A Peierls distortion of the spinless t–V model on the chain at n = 1/2

Spinless fermions move on an infinite one-dimensional lattice with sites A and B in each cell. Each cell's bonds, with the far end's cell offset in brackets, are A–B, B–A(1). Each site has two bonds.

  H = Σ_bonds [−t T_ij + V q_i q_j],

with T_ij = c†_i c_j + h.c. and q_i = n_i − ½. Here t = 1 and V = 1.5. There are n = 1/2 fermions per site, or 1 per cell, and e is the ground-state energy per site. A static distortion multiplies t by 1 + u on A–B, and by 1 − u on B–A(1), at an elastic cost Ku² per site, with |u| ≤ 1. For which K does the minimum of Φ = e(u) + Ku² provably lie at u ≠ 0, and where?

Bounds on e, Φ and |u| are rounded outwards (lower ones down, upper ones up), and the limits on K down. Gaps come from the printed numbers.

Lower bounds come from Anderson's argument. In a symmetry-averaged state equivalent terms have equal means, so one cell of H has the same mean as any cluster operator h with the same total coefficient for each type of term. That mean is at least the lowest level of h over all particle numbers. All sites are equivalent. At u ≠ 0 only the symmetries that keep the distortion count, so some types split. The coefficients are optimized on the sites A0 B0 A1 B1 A2 B2, and then on A0 B0 A1 B1 A2 B2 A3 B3 A4 B4 A5 B5 A6, in 2 s a point. Sites are named by position, so B1 is site B of cell 1. Upper bounds are from matrix-product states of bond dimension up to 56. The gap between the two is given relative to the energy 0.8153 that the undistorted trial state gains over uncorrelated sites, filled at random. These have energy 0.

At u = 0, with sites numbered from 1 as listed, the coefficients on six sites round to
  h = −0.32(T_12 + T_56)/2 − 1.01(T_23 + T_45)/2 − 0.67 T_34 + 0.53(q_1 q_2 + q_5 q_6)/2 + 1.47(q_2 q_3 + q_4 q_5)/2 + q_3 q_4.
With 0, 1, 2, … fermions the lowest levels are about 0.75, −0.99, −1.63, −1.718, −1.63, −0.99, 0.75. The proved minimum gives e ≥ −1.7182/2 = −0.8591.

At u = 0.5, the coefficients on six sites round to
  h = −0.22(T_12 + T_56)/2 − 1.28 T_34 − 0.5(T_23 + T_45)/2 + 0.22(q_1 q_2 + q_5 q_6)/2 + 1.28 q_3 q_4 + 1.5(q_2 q_3 + q_4 q_5)/2.
The levels are about 0.75, −1.58, −1.81, −1.943, −1.81, −1.58, 0.75. The proved minimum gives e ≥ −1.9434/2 = −0.9717.

The table's other lower bounds, including all those on 13 sites, come from separate certificates that are not shown. Unless stated otherwise, what follows uses the better lower bound in each row.
u | lower bound, 6 sites | lower bound, 13 sites | upper bound | gap
0 | −0.8591 | −0.8231 | −0.8153 | 0.96%
0.1 | −0.8645 | −0.8335 | – | –
0.2 | −0.8801 | −0.8582 | −0.8574 | 0.098%
0.3 | −0.9043 | −0.8902 | −0.8899 | 0.037%
0.4 | −0.9354 | −0.9268 | −0.9266 | 0.025%
0.5 | −0.9717 | −0.9666 | −0.9665 | 0.012%
0.6 | −1.0120 | −1.0090 | −1.0089 | 0.012%
0.8 | −1.1009 | −1.0997 | −1.0996 | 0.012%
1 | −1.1972 | −1.1964 | – | –

The lattice distorts if some trial state has Φ below the lower bound at u = 0:
  u = 0.2: (−0.8231 + 0.8574)/0.2² proves it for K < 0.857
  u = 0.3: (−0.8231 + 0.8899)/0.3² proves it for K < 0.742
  u = 0.4: (−0.8231 + 0.9266)/0.4² proves it for K < 0.646
  u = 0.5: (−0.8231 + 0.9665)/0.5² proves it for K < 0.573
  u = 0.6: (−0.8231 + 1.0089)/0.6² proves it for K < 0.516
  u = 0.8: (−0.8231 + 1.0996)/0.8² proves it for K < 0.432
So u ≠ 0 for every K < 0.857. The bound from six sites would reach K < 0.429. If the trial energy at u = 0 were exact, the limit would be 1.052.

A symmetry reverses u, and e is concave in u since H is linear in it. So between grid points e lies above the chords of the lower bounds. At K = 0.69 the best trial state has Φ ≤ −0.8574 + 0.69 × 0.2² ≤ −0.8298.
range of u | slope of the chord | Φ is at least | verdict
0 to 0.1 | −0.104 | −0.8271 | excluded
0.1 to 0.2 | −0.247 | −0.8310 | possible
0.2 to 0.3 | −0.32 | −0.8314 | possible
0.3 to 0.4 | −0.366 | −0.8281 | excluded
0.4 to 0.5 | −0.398 | −0.8164 | excluded
0.5 to 0.6 | −0.424 | −0.7941 | excluded
0.6 to 0.8 | −0.4535 | −0.7606 | excluded
0.8 to 1 | −0.4835 | −0.6581 | excluded
Solving for the crossings, and rounding outwards, leaves 0.13 ≤ |u| ≤ 0.28.

At K = 0.47, u = 0.4 gives Φ ≤ −0.8514, which leaves 0.36 ≤ |u| ≤ 0.46. At K = 1, u = 0.2 gives Φ ≤ −0.8174, which leaves |u| ≤ 0.21. At K = 4, u = 0 gives Φ ≤ −0.8153, which leaves |u| ≤ 0.06.